Magnetization steps of spins 1/2 on a closed ladder of 7 rungs with crossed diagonals

All 14 sites have spin s = 1/2. H = Σ J Sᵢ·Sⱼ over 35 bonds:
J = 2 on 1–8, 2–9, 3–10, 4–11, 5–12, 6–13, 7–14
J = 1 on the path 1–2–…–14, 1–7, 1–9, 1–14, 2–8, 2–10, 3–9, 3–11, 4–10, 4–12, 5–11, 5–13, 6–12, 6–14, 7–13, 8–14
Bound the lowest energy E(S) of each total spin. With M the total Sᶻ, which M are provably the ground state's in H − hM?

Bounds on E(S) are rounded outwards (lower ones down, upper ones up). Gaps, steps and percentages come from the printed numbers.

The polarized state has E(7) = 28×0.25 + 7×0.5 = 10.5. A magnon Σ uᵢS⁻ᵢ lowers this by ε if εuᵢ = Σⱼ J sⱼ(uᵢ − uⱼ). Here Σⱼ J sⱼ is 3 on every site, which leads to ε(ε − 4)⁷(ε³ − 7ε² + 14ε − 7)² = 0. The largest ε is 4 (7-fold). Magnons are bosons whose hard cores and SᶻSᶻ repulsion (J > 0) only raise the energy, so E(7 − k) ≥ 10.5 − 4k, and ε is the saturation field. A mode with this ε has u = 1 on {1} and −1 on {8}, and 0 elsewhere. Others live on {3,10} and {5,12}. No bond joins these sets, so the bound is attained for k ≤ 3, and M jumps by at least 3 at h = 4.

For S = 3, split H − 2M into solvable pieces and their symmetry images, whose minima add up to a lower bound. S(A) sums the spins on the sites A. M′ is a piece's own M:
  0.5 S(1,2,8,9)² − M′ is least at spin 0: 0.5×0 − 1×0 = 0 [7 images]
Bonds in several pieces get their full J: 2×1 = 2 on 1–8 (and bonds equivalent by symmetry). The pieces' fields total 2×1 = 2 on every site. Subtract the squares' s(s+1) terms, 10.5. The sum is −10.5, so at M = S, E(S) ≥ −10.5 + 2S.

A moment bound minimizes ⟨H⟩ requiring only ⟨O†O⟩ ≥ 0 for spin polynomials O of a given degree (at degree 3, scalars and vectors on connected sites), and that S² acts as S(S+1) in the moments used. From degree 2 it also uses two facts about a sector's lowest state: ⟨[H, Sᵢ·Sⱼ×Sₖ]⟩ = 0, and ⟨[O, [H, O]]⟩ ≥ 0 for O = Σ c Sᵢ·Sⱼ. At S = 3 the sizes are 4 (<0.1 s), 40 (<0.1 s) and 107 (0.2 s) moments. Certified bounds on E(S), with the pieces retuned for each S:
S | multiplets | magnons ≥ | pieces ≥ | degree 1 ≥ | degree 2 ≥ | degree 3 ≥ | trial ≤
6 | 13 | 6.500 | 6.500 | 1.499 | 6.060 | 6.477 | 6.500
5 | 77 | 2.500 | 2.500 | −1.929 | 1.977 | 2.454 | 2.500
4 | 273 | −1.500 | −1.500 | −4.786 | −1.697 | −1.515 | −1.500
3 | 637 | −5.500 | −4.500 | −7.072 | −4.710 | −4.580 | −4.499
2 | 1001 | −9.500 | −6.500 | −8.786 | −6.991 | −6.650 | −6.499
1 | 1001 | −13.500 | −8.500 | −9.929 | −8.743 | −8.501 | −8.499
0 | 429 | −17.500 | −10.500 | −10.501 | −10.501 | −10.501 | −10.499

Relative to the spectrum's width, about 10.5 + 10.499 = 20.999, the worst gaps to the trial energies are 33% for magnons (at S = 0), mere rounding for pieces, 24% for degree 1 (at S = 6), 2.5% for degree 2 (at S = 5) and 0.72% for degree 3 (at S = 2).

M = S is lowest wherever its trial energy − hS is below the lower bound − hS′ of every other spin S′. That proves these steps below saturation:
  M = 0 between h = 0 and −8.5 + 10.499 = 1.999
  M = 3 between h = −4.499 + 6.5 = 2.001 and −1.5 + 4.499 = 2.999
  M = 4 between h = −1.5 + 4.5 = 3 and 2.5 + 1.5 = 4
The widest of these, at M = 0, spans 50% of the saturation field. The table leaves M = 1 and 2 undecided.